Electrons at fillings 1/5, 4/11 and 2/3 of graphene's N = 1 Landau level, with softened Coulomb repulsion

Spin-polarized electrons on the infinite plane are confined to graphene's N = 1 Landau level, with ν particles per flux quantum. Lengths are in magnetic lengths ℓ, and energies in e²/ℓ. The Coulomb law is softened over a length 0.5. The pair potential is v(r) = 1/√(r² + 0.25), with transform v̂(k) = 2π exp(−0.5k)/k. The level's form factor is F = 1 − (1/4)x, with x = k². We bound ε, the least interaction energy per particle less the uniform mean field, in this projected model.

Bounds are rounded outwards: lower ones and their terms down, and upper ones (the trial states' energies) up. Gaps and percentages come from the printed numbers.

The guiding centres Rⱼ have a structure factor s = ⟨|Σⱼ exp(ik·Rⱼ)|²⟩/N ≥ 0, averaged over angles and without the mean density's peak. Write x = k² and [f] = ∫s f exp(−x/2) dx. A particle has on average aₘ = 2ν − 2(−1)ᵐ + [Lₘ] ≥ 0 partners of relative angular momentum m, with Laguerre's Lₘ(x). The statistics make aₘ = 0 for even m. Pairs of holes can't be negative in number either, so aₘ ≥ 8 − 4/ν for odd m. With U = (1 − (1/4)x)² v̂/(4π), ε = ε₀ + [U]/2, where ε₀ = −½∫U exp(−x/2) dx = −0.33224, rounded down. Since s ≥ 0, any W ≤ U has [W] ≤ [U]. A certificate is a W whose moment the constraints bound from below. Interval arithmetic proves each inequality for all x > 0.

Those are the pair constraints. For three-fermion operators O, ⟨O†O + OO†⟩ ≥ 0 gives matrix conditions on the same unknowns. T2 is for a pair with odd m and a hole with angular momentum j about it, up to some m + j. Its diagonal is aₘ/4 + [ψ] ≥ 1, where ψ = 2(i!/(i + l)!) xˡ Lᵢ⁽ˡ⁾(x)² exp(−x/2), i = min(m, j) and l = |m − j|. T1 is for three particles, up to some total angular momentum, and starts with 3a₁ + a₃ ≥ 16 − 16/(3ν).

ν = 1/5.
W = 0.2033L₀ + 0.1069L₁ + 0.0529L₂ + 0.0221L₃ + 0.0078L₄ + 0.0023L₅ = 0.3953 − 0.3217x + 0.189x²/2 − 0.0763x³/6 + 0.0193x⁴/24 − 0.0023x⁵/120 ≤ U

x | 0.5 | 1 | 1.5 | 2 | 4 | 5.7 | 10 | 13.8
U | 0.3801 | 0.1706 | 0.0864 | 0.0436 | 0 | 0.0115 | 0.0732 | 0.1261
W | 0.2565 | 0.1562 | 0.0864 | 0.0404 | −0.0071 | 0.0104 | 0.0366 | 0.1044

So [W] = 0.2654 − 0.7906ν + 0.1069a₁ + 0.0221a₃ + 0.0023a₅, and ε ≥ −0.33224 + 0.05364 = −0.27860.

ν = 4/11. Use T2 for m = 1 and j = 2, with ψ = x(2 − x)² exp(−x/2). The optimum with pair constraints alone violates it, with a₁/4 + [ψ] = 0.971.
W = 0.1093L₀ + 0.052165L₁ + 0.01552L₂ + 0.00215L₃ − 0.00001L₄ + 0.01158ψ = 0.179125 − 0.089615x + 0.02191x²/2 − 0.00211x³/6 − 0.00001x⁴/24 + 0.01158ψ ≤ U

x | 0.5 | 1 | 2.6 | 4 | 7 | 10.5 | 15
U | 0.3801 | 0.1706 | 0.0170 | 0 | 0.0283 | 0.0806 | 0.1408
W | 0.1472 | 0.1071 | 0.0169 | −0.0016 | 0.0282 | 0.0799 | 0.1080

So [W] ≥ 0.02516 + 0.04282a₁ + 0.01158(a₁/4 + [ψ] − 1) + 0.00215(3a₁ + a₃ − 4/3), and ε ≥ −0.33224 + 0.01258 = −0.31966.

ν = 2/3. Use T2 for m = 1 and j = 2, with ψ = x(2 − x)² exp(−x/2). The optimum with pair constraints alone violates it, with a₁/4 + [ψ] = 0.926.
W = 0.11468L₀ + 0.0559925L₁ + 0.01568L₂ + 0.00196L₃ + 0.01433ψ = 0.1883125 − 0.0932325x + 0.02156x²/2 − 0.00196x³/6 + 0.01433ψ ≤ U

x | 0.5 | 1 | 2.4 | 4 | 6.1 | 13.2
U | 0.3801 | 0.1706 | 0.0238 | 0 | 0.0162 | 0.1184
W | 0.1569 | 0.1142 | 0.0238 | −0.0020 | 0.0162 | 0.1169

So [W] ≥ 0.01680 + 0.04755(a₁ − 2) + 0.00034(a₃ − 2) + 0.01433(a₁/4 + [ψ] − 1) + 0.00162(3a₁ + a₃ − 8), and ε ≥ −0.33224 + 0.00840 = −0.32384.

Upper bounds come from Hartree–Fock states. Uniform occupation gives νε₀, and each density wave adds its direct energy less its exchange.

State | ν = 1/5 | ν = 4/11 | ν = 2/3
uniform occupation | −0.0664 | −0.1208 | −0.2214
stripes | −0.2245 (period 5.2) | −0.2641 (period 4.5) | −0.2955 (period 4.5)
triangular Wigner crystal | −0.2606 | −0.2849 | −0.3076 (of holes)
triangular crystal of 2-particle bubbles | −0.1924 | −0.2647 | −0.2943 (of holes)
triangular crystal of 3-particle bubbles | – | −0.2339 | −0.2758 (of holes)

Optimized lower bounds follow, first from the pair constraints up to a given m, and last with one group of them left out.

Constraints | ν = 1/5 | ν = 4/11 | ν = 2/3 | Time
s ≥ 0 alone | −0.3323 | −0.3323 | −0.3323 | –
m ≤ 1 | −0.3162 | −0.3289 | −0.3298 | 0.03 s
m ≤ 3 | −0.2861 | −0.3225 | −0.3249 | 0.04 s
m ≤ 5 | −0.2783 | −0.3213 | −0.3249 | 0.04 s
m ≤ 7 | −0.2771 | −0.3213 | −0.3249 | 0.06 s
m ≤ 11 | −0.2770 | −0.3203 | −0.3244 | 0.09 s
m ≤ 15 | −0.2768 | −0.3201 | −0.3242 | 0.2 s
m ≤ 19 | −0.2767 | −0.3201 | −0.3241 | 0.1 s
pairs and T1 to 15 | −0.2767 | −0.3191 | −0.3241 | 0.2 s
pairs and T2 to 4 | −0.2767 | −0.3198 | −0.3235 | 0.1 s
pairs and T2 to 10 | −0.2763 | −0.3131 | −0.3207 | 0.6 s
pairs and T1 to 15 and T2 to 16 | −0.2750 | −0.3118 | −0.3197 | 1.2 s
m ≤ 19 without the statistics' zeros | −0.2768 | −0.3221 | −0.3247 | –
m ≤ 19 without aₘ ≥ 0 | −0.3301 | −0.3305 | −0.3241 | –
m ≤ 19 without hole pairs | – | – | −0.3314 | –

With gaps relative to the best trial state's gain over uniform occupation:
At ν = 1/5, −0.2750 ≤ ε ≤ −0.2606 (7.4%); T1 and T2 close 11% of the gap that pairs leave.
At ν = 4/11, −0.3118 ≤ ε ≤ −0.2849 (16%); T1 and T2 close 24% of the gap that pairs leave.
At ν = 2/3, −0.3197 ≤ ε ≤ −0.3076 (14%); T1 and T2 close 27% of the gap that pairs leave.

The first amplitudes at the relaxations' optima are uncertified, and 0 means under 0.0005.

m | 1 | 3 | 5 | 7
pseudopotential Vₘ | 0.432 | 0.286 | 0.223 | 0.188
ν = 1/5: aₘ with pair constraints | 0 | 0 | 0 | 0.83
with T1 and T2 | 0 | 0 | 0.34 | 1.14
in the best trial state | 0.01 | 0.17 | 0.71 | 1.38
ν = 4/11: aₘ with pair constraints | 0 | 1.10 | 4.73 | 0.67
with T1 and T2 | 0 | 2.15 | 2.18 | 1.10
in the best trial state | 0.41 | 1.70 | 2.13 | 1.38
ν = 2/3: aₘ with pair constraints | 2.00 | 2.19 | 4.47 | 2.45
with T1 and T2 | 2.00 | 2.75 | 3.16 | 2.62
in the best trial state | 2.14 | 2.70 | 3.04 | 2.76